Bound states of a waveguide junction with three leads

· · · · A ·
· B · C D E
← F G H · ↓
· ↓ · I · ·

The lettered columns are 3, 3, 5, 4 and 5 wide, and the rows, from the top, 4, 3, 4 and 5 high. Each arrow continues its row or column to infinity. With hard walls, bound the eigenvalues λₙ of −∇² below the continuum.

Bounds are rounded outwards (lower ones down, upper ones up). Gaps and binding energies come from the printed numbers.

The leads are 3, 4 and 5 wide, so the continuum's edge is π²/25 = 0.3947842. Hersch's method gives each shared border its own number p, and adds p∫ψ² over that border to the energy on one side and −p∫ψ² on the other, which changes nothing in total. Each piece then separates into intervals with these Robin coefficients at their ends (∞ at walls), and λ₁ is at least the lowest piece's level. The table gives each interval's two coefficients and its ground state, with rounded constants and coordinates measured within the piece, and adds up the exact levels, each rounded down.

piece | x ends: ground state | y ends: ground state | level ≥
A | (∞, ∞): sin(πx/4) | (−0.5, ∞): sinh(0.479(4−y)) | 0.616 − 0.230 = 0.386
B | (∞, ∞): sin(πx/3) | (−0.8, ∞): sinh(0.786(3−y)) | 1.096 − 0.618 = 0.478
C | (∞, 0.4): sin(0.458x) | (−0.2, ∞): sin(0.351(3−y)) | 0.209 + 0.123 = 0.332
D | (−0.4, 0.3): cosh(0.405(4−x) + 0.95) | (∞, 0.5): sin(0.725y) | −0.164 + 0.525 = 0.361
E | (−0.3, ∞): sinh(0.258(5−x)) | (0.25, ∞): sin(0.647(3−y)) | −0.067 + 0.418 = 0.351
F | (0.53, 0): cos(0.335(3−x)) | (0.87, 0.8): sin(0.511y + 0.53) | 0.112 + 0.260 = 0.372
G | (0, −0.5): cosh(0.541x) | (∞, ∞): sin(πy/4) | −0.293 + 0.616 = 0.323
H | (0.5, ∞): sin(0.476(5−x)) | (0.3, 0.2): cos(0.325y − 0.75) | 0.226 + 0.105 = 0.331
I | (∞, ∞): sin(πx/5) | (∞, −0.3): sinh(0.258y) | 0.394 − 0.067 = 0.327

The lead at F, with p = −0.53, has π²/16 − 0.53² ≥ 0.335, the lead at F, with p = −0.87, has π²/9 − 0.87² ≥ 0.339 and the lead at E, with p = −0.25, has π²/25 − 0.25² ≥ 0.332. So λ₁ ≥ 0.323.

Cutting off a lead 1.5 widths down with a Robin wall of coefficient κ leaves a tail that costs at least its threshold minus κ². So λₙ is at least the smaller of that and the cut region's n-th level, which finite elements bound by Lehmann–Goerisch. The same functions, with tails that decay at the rate κ, give upper bounds. Binding is the edge minus the upper bound.

n | widest lead's κ | lower | upper | binding/edge | gap/binding
1 | 0.1387 | 0.375514 | 0.375533 | 4.88% | 0.099%

Neumann cuts at the arrows' tails (Robin ones in narrower leads) leave level 2 at or above 0.5280, so exactly one level lies below the edge. The maps give the trial probabilities in percent (uncertified).

n = 1, with under 1% in the leads:
 ·  ·  · <1  ·
<1  · 11 <1 <1
 2  7 63  ·  ·
 ·  · 17  ·  ·